Quantum bond vibrations in a C₁₅H₁₁ skeleton with two six-membered rings and one seven-membered ring

In a Su–Schrieffer–Heeger model without Coulomb terms, 15 π electrons in all, each of spin ½, move on 15 carbon atoms, bonded along 1–2–3–4–5–6–1, 3–11–10–9–8–7–4, 9–15–14–13–12–10. The one-electron matrix h has −t on each of the 17 bonds, and each t is the coordinate of its own untruncated oscillator, with the potential (t − 1)²/κ and the quantum ω. In units of an unstrained bond's hopping, κ = 0.4 and ω = 0.2. Enclose the ground energy E, counted from the free oscillators' zero-point energy.

Bounds are rounded outwards (lower ones down, upper ones up), and both terms of a bond's energy are rounded so as to lower it. The tables' gaps come from the printed numbers.

At t = 1, det(x + h) = (x − 1)(x + 1)(x² − 2)(x⁵ + x⁴ − 6x³ − 5x² + 7x + 4)(x⁶ − x⁵ − 7x⁴ + 6x³ + 9x² − 5x − 1). The occupied Hückel levels are −2.384, −2.064, −1.529, −1.414, −1.155, −1.000, −0.664, 0.160, the last singly, which before rounding give −20.262. A Lewis structure that doubles 1–6, 3–11, 4–5, 7–8, 9–15, 10–12, 13–14, at t = 1.4, gives E ≤ −7·2.4 = −16.8.

At any geometry the electrons' energy is at least −tr|X|, with X = h − μ, and tr|X| ≤ tr(A + XA⁻¹X)/2 for every matrix A > 0. That is quadratic in the t's, so H lies above a set of softened harmonic oscillators. For μ = 0 and a diagonal A, each atom adds −A/2. A bond gains −ct², with c the mean of 1/A on its two atoms, and its ground energy is −c/(1 − κc) + (ω/2)(√(1 − κc) − 1).
A = 1.9, as in McClelland's bound, gives E ≥ −15·0.95 − 17(0.6667 + 0.0112) = −25.7743. Better, take A = 1.8 on the eleven atoms with two bonds and 2.2 on the four atoms with three bonds:
seven bonds of type 2–2: c = 5/9, 1 − κc = 7/9, energy −0.7143 − 0.0119
eight bonds of type 2–3: c = 50/99, 1 − κc = 79/99, energy −0.633 − 0.0107
two bonds of type 3–3: c = 5/11, 1 − κc = 9/11, energy −0.5556 − 0.0096
So E ≥ −(11·1.8 + 4·2.2)/2 − 7·0.7262 − 8·0.6437 − 2·0.5652 = −25.6634.

From above, relaxing the bonds to t = 1 + κp, with p the bond order, moves the levels to −2.92, −2.56, −1.92, −1.76, −1.42, −1.24, −0.87, 0.18, at an elastic cost of 2.476. From the unrounded levels, that determinant gives E ≤ −22.732, and mixing in states with one phonon and one electron–hole pair gives E ≤ −22.806 (40 ms). The tables give upper minus lower bound relative to the upper bound's gain over Hückel, here 2.544. The choice A = |X|, with μ at the Fermi level, makes the inequality exact at one geometry, but here μ lies on the half-filled level, so |X| is singular. The first two rows are worked above, and the last bound is a separate certificate with a full matrix A.
A | E ≥ | gap
a number | −25.7743 | 117%
by number of bonds | −25.6634 | 112%
optimized (20 ms) | −23.200 | 15%

The optimized A leaves frequencies of 0.62 to 0.90 times ω. Against the determinant it loses 0.468, 28% of that in the potential's minimum and 72% in zero-point energy, while the phonon admixture gains 0.074. Uncertified:
bonds | relaxed t | mean t in the lower bound
1–2, 12–13 | 1.28 | 1.28
1–6, 13–14 | 1.25 | 1.25
2–3, 3–11, 10–11, 10–12 | 1.22 | 1.22
3–4, 9–10 | 1.20 | 1.20
4–5, 9–15 | 1.25 | 1.24
4–7, 8–9 | 1.17 | 1.18
5–6, 14–15 | 1.27 | 1.27
7–8 | 1.32 | 1.31

one change | range of relaxed t | E ≥, optimized A | E ≤ | gap
ω = 0.03 | as above | −22.873 | −22.744 | 5.2%
ω = 0.3 | as above | −23.362 | −22.837 | 20%
ω = 0.5 | as above | −23.660 | −22.892 | 29%
ω = 1 | as above | −24.333 | −22.998 | 49%
κ = 0.1 | 1.05 to 1.08 | −21.054 | −20.900 | 24%
κ = 0.2 | 1.09 to 1.16 | −21.781 | −21.537 | 19%
κ = 0.3 | 1.13 to 1.24 | −22.494 | −22.172 | 17%
κ = 1.2 | 1.45 to 2.03 | −28.732 | −27.863 | 11%
κ = 1.5 | 1.53 to 2.31 | −30.791 | −29.760 | 11%